A strict-correlation bound on the ground state of five electrons hopping on 8 sites of a kagome lattice

A finite lattice model has five spin-½ electrons, at most two per site. Along two unit vectors at 60°, the sites are A (0,0), B (1,0), C (2,0), D (3,0), E (2,1), F (1,2), G (2,2), H (3,2):

  A B C D
       E
      F G H

The softened Coulomb pair energy 300/√(r² + 9) is rounded to w = 95, 87, 83, 75, 71, 65, 57 at squared distances r² = 1, 3, 4, 7, 9, 12, 19. A pair on one site has w = 100. With n_i counting the particles on site i, the Hamiltonian is Ĥ = T + W, where W is the total repulsion and T hops with amplitude −t = −10 along the bonds AB, BC, CD, CE, DE, EF, EG, FG, GH. E₀ is its lowest eigenvalue.

Bounds are rounded outwards (lower ones down, upper ones up). Gaps come from the printed numbers.

The pair energies are
    A   B   C   D   E   F   G   H
A 100  95  83  71  75  75  65  57
B     100  95  83  87  83  75  65
C         100  95  95  87  83  75
D             100  95  83  87  83
E                 100  95  95  87
F                     100  95  83
G                         100  95
H                             100

Upper bounds. Without hopping, the best configuration (list of occupied sites) is AADHH, with repulsion 100 + 71 + 57 + 57 + 71 + 57 + 57 + 83 + 83 + 100 = 736, so E₀ ≤ 736. A trial vector from diagonalizing 1568 states of least |S_z| gives E₀ ≤ 700.542, with ⟨n⟩ = A 1.74, B 0.26, C 0.25, D 0.42, E 0.26, F 0.12, G 0.43, H 1.51 (rounding makes them total 4.99). Gaps are relative to the 35.458 that hopping gains.

Lower bounds. For any potential u, Ĥ = (T + Σ u_i n_i) + (W − Σ u_i n_i). The first part describes free fermions, and is at least the sum of its lowest filled levels, which are rounded down here. The second is classical, and is at least its minimum over the 504 configurations.
1. Take u = 0. The filled levels sum to −2·26.958 − 2·15.373 − 8.533 = −93.195. The classical minimum is 736, at AADHH. So E₀ ≥ 642.805 (gap 163%).
2. Take the mean field of the trial occupations, Σ_{j≠i} w_ij ⟨n_j⟩ + 50⟨n_i⟩, rounded and shifted: u = (0, 95, 101, 82, 108, 101, 86, 14). The filled levels sum to −2·1.053 + 2·12.590 + 69.402 = 92.476. The classical minimum is 847 − 459 = 388, at BBDFG. So E₀ ≥ 480.476 (gap 621%).
3. Maximize over u, which is Kohn–Sham theory with the strictly correlated functional, and round: u = (0, 23, 31, 19, 39, 27, 23, 4). The filled levels sum to −2·4.388 − 2·2.456 + 5.346 = −8.342. The classical minimum is 763 − 58 = 705, at AACGH (tied with 9 others). So E₀ ≥ 696.658 (gap 11%).

Before u is rounded, mixtures of the free ground states and of the classical minima share one density, A 1.69, B 0.31, C 0.26, D 0.42, E 0.28, F 0.17, G 0.49, H 1.37 (uncertified; rounding makes them total 4.99). The determinant of the filled levels is itself a trial state, with energy at most 702.3. The gap of 3.884 has two sources: the trial vector lies 0.889 above step 3's sum of levels and 2.995 above its classical minimum. Eight of the vector's likeliest configurations are
configuration | repulsion W | Σu | W − Σu above its minimum | probability
AADHH | 736 | 27 | 4 | 0.154
AADGH | 751 | 46 | 0 | 0.110
AACHH | 744 | 39 | 0 | 0.100
AAEHH | 752 | 47 | 0 | 0.094
AACGH | 763 | 58 | 0 | 0.059
AAEGH | 771 | 66 | 0 | 0.053
ABDHH | 759 | 50 | 4 | 0.046
ABDGH | 776 | 69 | 2 | 0.031

Changing the hopping, with u optimized anew and each gap relative to that hopping's gain:
t | E₀ ≥, with u = 0 | E₀ ≥, best u | E₀ ≤ | gap
2 | 717.3 | 734.202 | 734.272 | 4.1%
5 | 689.4 | 724.25 | 725.47 | 12%
10 | 642.8 | 696.658 | 700.542 | 11%
20 | 549.6 | 621.53 | 630.26 | 8.3%
50 | 270.0 | 358.58 | 370.91 | 3.4%
200 | −1127.9 | −1029.26 | −1016.23 | 0.74%